Two-electron density-matrix bounds for HNF with N–F at 2.7 Å, (11e, 8o)

The model geometry is Cs, with these bond lengths in Å: N–F 1.34; N–H 1.04. Angle: H–N–F 101°. From there N–F is set to 2.7 Å, the pieces moving rigidly. H is the Coulomb Hamiltonian of 11 electrons in the 8 natural orbitals of a ²A″ CASSCF/cc-pVDZ solution, with 3 inner orbitals (3 a′) kept full. This finite model is defined by its integrals in double precision, and its lower bounds say nothing about the continuum.

Orbitals (Cs labels; main atomic weights):
1 (a′): F 2s
2 (a″): F 2pπ
3 (a′): on N; N 2s 85%, N 2p 14%
4 (a′): σ(N–H); N 2p 55%, H 1s 38%
5 (a′): σ(N–F); F 2p 53%, N 2p 47%
6 (a″): N 2pπ
7 (a′): σ*(N–F); N 2p 53%, F 2p 47%
8 (a′): σ*(N–H); H 1s 56%, N 2p 31%

The determinant Φ with occupations |22222100⟩ and unpaired spins up lies at −154.0700 hartree. E is H's lowest doublet eigenvalue, in millihartree (mEh) from there, and −E will be called the correlation energy. How closely does each positivity condition bound E, and what does it forbid?

Energy bounds are rounded outwards (lower ones down, upper ones up). The gaps and percentages that follow come from the printed numbers, and are rounded down where marked ≥.

⟨H⟩ is linear in the one- and two-electron density matrices (the moments), so its minimum under conditions that every state obeys is a lower bound, here certified in interval arithmetic. The minimizing moments are called the optimum. With annihilators a, occupations n = a†a and their total N, ⟨B†B⟩ ≥ 0 for any linear combination B of monomials aa (D), a†a† (Q) or a†a (G). For aaa (T1) or a†aa (T2), the three-electron terms cancel in ⟨B†B + BB†⟩ ≥ 0. With S_z = S = 1/2, the sum rules are ⟨X(N↑ − 6)⟩ = ⟨X(N↓ − 5)⟩ = ⟨XS₊⟩ = 0 for X = 1 or a†a. They fix 15 ↑↑, 30 ↑↓ and 10 ↓↓ electron pairs, and 1, 6 and 3 hole pairs. The 1,596 distinct moments fill blocks of these sizes.
operators | A′ | A″
D, Q, ΔS_z = 0 | 40 | 24
D, Q, ΔS_z = ±1 | 16 | 12
G, ΔS_z = 0 | 80 | 48
G, ΔS_z = ±1 | 40 | 24
T1, ΔS_z = ±1/2 | 120 | 104
T1, ΔS_z = ±3/2 | 26 | 30
T2, ΔS_z = ±1/2 | 408 | 328
T2, ΔS_z = ±3/2 | 120 | 104

H couples Φ by V = 305 mEh to a function with occupations |22220120⟩ that lies Δ = 129 above it, so those two alone reach about Δ/2 − √(V² + Δ²/4) = −247. Full CI (492 ²A″ functions) gives a state Ψ with the leading weights |22222100⟩ 0.462, |22220120⟩ 0.302, |22221110⟩ 0.218, |22202102⟩ 0.0050, |22200122⟩ 0.0034, |22201112⟩ 0.0024 and occupations 2.000, 2.000, 1.997, 1.975, 1.163, 1.000, 0.838, 0.029. With such a weight, Φ may lie well above the Hartree–Fock determinant, which would make relative gaps look smaller. Another doublet lies only about 7.8 mEh higher, so an optimum may resemble a mixture of states more than Ψ. Ψ proves E ≤ −289.9834 and is numerically exact, so a lower bound's gap to that is its own slack. Among cheaper upper bounds, CISD (112 functions) gives −276.6, CISDT (302 functions) gives −282.7 and CISDTQ (457 functions) gives −289.9829, with excitations counted by orbital occupations.

In the ladder, Pauli caps each spin orbital at one electron. An eigenvalue is the least value of a condition's mean square over B with coefficients of norm 1, and the last column has those below −10⁻⁵ of the next two conditions, at each optimum.
conditions | E ≥ | gap | gap over −E | seconds | eigenvalues
D | −18497 | 18207.0166 | 6279% | 1.5 | Q −4.5, G −25
D+Pauli | −13459 | 13169.0166 | 4541% | 1.7 | Q −1.0, G −8.6
DQ | −603 | 313.0166 | 108% | 2.1 | G −0.85, T1 −0.47
DG | −383.3 | 93.3166 | 32% | 2.6 | Q −0.23, T1 −0.22
DQG | −294.10 | 4.1166 | 1.4% | 3.3 | T1 −0.0073, T2 −0.010
DQG+T1 | −291.343 | 1.3596 | 0.47% | 6.0 | T2 −0.0023
DQG+T2 | −290.0056 | 0.0222 | 0.0077% | 38 | –
DQG+T1+T2 | −290.0056 | 0.0222 | 0.0077% | 32 | –

D alone lets orbital 1 [F 2s] hold 5.46 electrons, and Pauli closes 28% of the D gap.

The D+Pauli optimum violates Q, for example on orbitals 1 [F 2s] and 2 [F 2pπ]. For B = a†₁↑a†₂↑, B†B = (1−n₁↑)(1−n₂↑) = 1 − n₁↑ − n₂↑ + n₁↑n₂↑ has the rounded mean 0.000 in Ψ, but −1.000 in that optimum. In all, Q closes 98% of the D+Pauli gap. Imposing this inequality alone gives E ≥ −12715, or 5.8% of the gain from Q. All of Q on these 2 orbitals gives E ≥ −9772, or 29% of that gain.

The DQ optimum violates G, for example on orbitals 7 [σ*(N–F)] and 8 [σ*(N–H)]. For B = a†₇↑a₈↓, B†B = (1−n₇↑)n₈↓ = n₈↓ − n₇↑n₈↓ has the mean 0.006 in Ψ, but −0.089 in that optimum. In all, G closes 99% of the DQ gap. Imposing this inequality alone gains next to nothing. All of G on these 2 orbitals gains next to nothing.

The DG optimum violates Q, for example on orbital 2 [F 2pπ]. For B = a†₂↑a†₂↓, B†B = (1−n₂↑)(1−n₂↓) = 1 − n₂↑ − n₂↓ + n₂↑n₂↓ has the rounded mean 0.000 in Ψ, but −0.118 in that optimum. In all, Q closes 96% of the DG gap. Imposing this inequality alone gives E ≥ −364.5, or 21% of the gain from Q.

The DQG optimum violates T1, for example on orbitals 4 [σ(N–H)], 5 [σ(N–F)], 7 [σ*(N–F)] and 8 [σ*(N–H)]. Take B₁ = a₈↓a₇↑a₄↓ and B₂ = a₈↓a₅↓a₄↑ (braces are anticommutators).
rounded mean of | Ψ | DQG
{B₁†, B₁} = n₄↓n₇↑n₈↓ + (1−n₄↓)(1−n₇↑)(1−n₈↓) = 1 − n₄↓ − n₇↑ − n₈↓ + n₄↓n₇↑ + n₄↓n₈↓ + n₇↑n₈↓ | 0.0026 | 0.0019
{B₂†, B₂} = n₄↑n₅↓n₈↓ + (1−n₄↑)(1−n₅↓)(1−n₈↓) | 0.0012 | 0.0003
{B₁†, B₂} = [n₈↓ + (1−n₈↓)]a†₄↓a†₇↑a₅↓a₄↑ = a†₄↓a†₇↑a₅↓a₄↑ | −0.0001 | −0.0046
In the last column the cross term's size exceeds the Cauchy–Schwarz limit √(0.0019×0.0003) = 0.0008. For B = B₁ + B₂, ⟨B†B + BB†⟩ = 0.0019 + 0.0003 − 2×0.0046 = −0.0070, against 0.0036 in Ψ. In all, T1 closes 67% of the DQG gap. Imposing this 2×2 block alone gives E ≥ −294.01, or 3.3% of the gain from T1. All of T1 on these 4 orbitals gives E ≥ −293.71, or 14% of that gain.

The DQG optimum violates T2, for example on orbitals 4 [σ(N–H)], 5 [σ(N–F)], 7 [σ*(N–F)] and 8 [σ*(N–H)]. Take B₁ = a†₇↑a₈↑a₄↑ and B₂ = a†₅↓a₈↑a₄↓.
rounded mean of | Ψ | DQG
{B₁†, B₁} = n₄↑(1−n₇↑)n₈↑ + (1−n₄↑)n₇↑(1−n₈↑) = n₇↑ − n₄↑n₇↑ + n₄↑n₈↑ − n₇↑n₈↑ | 0.0031 | 0.0020
{B₂†, B₂} = n₄↓(1−n₅↓)n₈↑ + (1−n₄↓)n₅↓(1−n₈↑) | 0.0014 | −0.0002
{B₁†, B₂} = −[n₈↑ + (1−n₈↑)]a†₄↑a†₅↓a₇↑a₄↓ = −a†₄↑a†₅↓a₇↑a₄↓ | 0.0001 | 0.0046
The last column's −0.0002 for B₂ is already impossible, and the cross term makes it worse. For B = B₁ − B₂, ⟨B†B + BB†⟩ = 0.0020 − 0.0002 − 2×0.0046 = −0.0074, against 0.0043 in Ψ. In all, T2 closes 99.5% of the DQG gap. Imposing this 2×2 block alone gives E ≥ −294.00, or 2.4% of the gain from T2. All of T2 on these 4 orbitals gives E ≥ −293.25, or 21% of that gain.

The DQG+T1 optimum violates T2, for example on orbitals 2 [F 2pπ], 4 [σ(N–H)] and 8 [σ*(N–H)]. Take B₁ = a†₂↓a₈↓a₄↑ and B₂ = a†₂↑a₈↑a₄↑.
rounded mean of | Ψ | DQG+T1
{B₁†, B₁} = (1−n₂↓)n₄↑n₈↓ + n₂↓(1−n₄↑)(1−n₈↓) = n₂↓ − n₂↓n₄↑ − n₂↓n₈↓ + n₄↑n₈↓ | 0.00065 | 0.00089
{B₂†, B₂} = (1−n₂↑)n₄↑n₈↑ + n₂↑(1−n₄↑)(1−n₈↑) | 0.00059 | 0.00081
{B₁†, B₂} = −[n₄↑ + (1−n₄↑)]a†₂↑a†₈↓a₈↑a₂↓ = −a†₂↑a†₈↓a₈↑a₂↓ | 0.00000 | −0.00110
In the last column the cross term's size exceeds the Cauchy–Schwarz limit √(0.00089×0.00081) = 0.00085. For B = B₁ + B₂, ⟨B†B + BB†⟩ = 0.00089 + 0.00081 − 2×0.00110 = −0.00050, against 0.00124 in Ψ. In all, T2 closes 98% of the DQG+T1 gap. Imposing this 2×2 block alone gives E ≥ −291.341, or 0.1% of the gain from T2. All of T2 on these 3 orbitals gives E ≥ −291.324, or 1.4% of that gain.

The optima's moments, here and above, are uncertified. In this selection, n with no arrow counts both spins, and S is an orbital's spin.
rounded mean of | Ψ | DQG+T1+T2 | DQG+T1 | DQG | DQ
n₁ | 2.000 | 2.000 | 2.000 | 2.000 | 2.000
n₂ | 2.000 | 2.000 | 1.993 | 1.995 | 1.462
n₃ | 1.997 | 1.997 | 1.995 | 1.992 | 1.985
n₄ | 1.975 | 1.975 | 1.974 | 1.971 | 1.819
n₅ | 1.163 | 1.163 | 1.176 | 1.181 | 1.276
n₆ | 1.000 | 1.000 | 1.001 | 1.005 | 1.207
n₇ | 0.838 | 0.837 | 0.832 | 0.827 | 1.067
n₈ | 0.029 | 0.029 | 0.029 | 0.029 | 0.185
a†₇↑a†₇↓a₅↓a₅↑ | −0.379 | −0.379 | −0.377 | −0.376 | −0.220
a†₈↑a†₈↓a₄↓a₄↑ | −0.103 | −0.103 | −0.103 | −0.108 | −0.226
a†₈↑a†₈↓a₃↓a₃↑ | −0.020 | −0.020 | −0.029 | −0.034 | −0.051
S₅·S₆ | −0.111 | −0.111 | −0.106 | −0.104 | −0.139
S₆·S₇ | −0.110 | −0.110 | −0.110 | −0.110 | −0.164

So −290.0056 ≤ E ≤ −289.9834. CISD provably holds at least 276.6/294.10 ≥ 94.0% of the correlation energy by DQG, and 276.6/290.0056 ≥ 95.3% by DQG+T1+T2.